20 spin-polarized electrons on Haldane's sphere at 2l = 46 with V₁ repulsion

N = 20 spin-polarized electrons share the 47 orbitals of one Landau level on a sphere, a finite shell with l = 23. That is the value 2l = (5/2) N − 4 of Jain's ν = 2/5 state. With n_m the number of pairs of angular momentum 2l − m (m odd), and Haldane's pseudopotentials V_m as coefficients,
H = n₁.
Bound the ground-state energy E.

Bounds are rounded outwards (lower ones down, upper ones up). Gaps come from the printed numbers.

The 23 numbers n_m ≥ 0 sum to 190. Spread evenly over the pair states they give 15.99, the mean energy of all 9.8×10¹² states. The occupations 10000111110000000001111111000000000111111000001 of the L_z orbitals give E ≤ 8.38. An unrestricted determinant (0.5 s) gives E ≤ 6.96. Gaps to the best upper bound are given as shares of the 9.03 gained below that mean.

Minimizing ⟨H⟩ over mean n_m, under conditions that every state obeys, bounds E from below. The rank-k density multipole has the square G_k = 20 + 2 Σ R_k(m) n_m ≥ 0, where the 6j symbol in R_k(m) = 47(−1)^m{23 23 46−m; 23 23 k} makes it a polynomial in x = (46 − m)(47 − m)/1104 − 1: R₁ = x, R₂ = (1104 x² + x − 368)/735.
The G_k with k ≤ 28 leave the bound at the trivial 0. So does the full linear program, which leaves a gap of 77%.

For cubic O, O†O + OO† has no three-body part, so it constrains the n_m too. Its positivity for O = a†a†a† (T1: 65 blocks up to 8×8, 0.3 s) leaves the bound as it is. Adding O = a†a†a (T2: 69 blocks up to 23×23, 1 s) gives 2.41 (gap 50%). In all, 2.41 ≤ E ≤ 6.96, with the lower bound from the run with T2, whose own certificate isn't printed.

The mean n_m for m ≤ 19 at each optimum, and the structure factor from all the unrounded n_m (uncertified):
m | x | spread evenly | linear program | + T1, T2 | best trial
1 | 0.88 | 15.99 | 0 | 2.41 | 6.96
3 | 0.71 | 15.29 | 41.92 | 28.76 | 20.48
5 | 0.56 | 14.59 | 6.99 | 14.35 | 17.95
7 | 0.41 | 13.89 | 0 | 7.66 | 10.26
9 | 0.27 | 13.18 | 18.57 | 11.55 | 10.01
11 | 0.14 | 12.48 | 13.30 | 17.22 | 13.85
13 | 0.02 | 11.78 | 15.67 | 14.57 | 15.98
15 | −0.10 | 11.07 | 14.08 | 12.11 | 14.04
17 | −0.21 | 10.37 | 8.46 | 8.70 | 10.02
19 | −0.32 | 9.67 | 8.45 | 8.02 | 7.00
G_k/20 for k = 1, …, 12, linear program: 0, 0.58, 0, 0, 0, 0, 0, 3.58, 1.79, 2.14, 1.65, 0.
+ T1, T2: 0.0006, 0.03, 0.09, 0.16, 0.28, 0.46, 0.86, 2.08, 1.88, 1.22, 0.88, 0.68.
Best trial: 0.04, 0.12, 0.23, 0.35, 0.46, 0.63, 0.66, 2.16, 0.78, 0.80, 0.77, 0.75.

Adding ⟨H⟩ ≤ 6.96 and extremizing each quantity proves that every ground state has 12.88 ≤ ⟨n₃⟩ ≤ 30.01, 4.29 ≤ ⟨G₈⟩ ≤ 65.82 and G₁ ≤ 24.6. As L(L + 1) = 552 G₁, its angular momentum is L ≤ 116, out of a possible 270.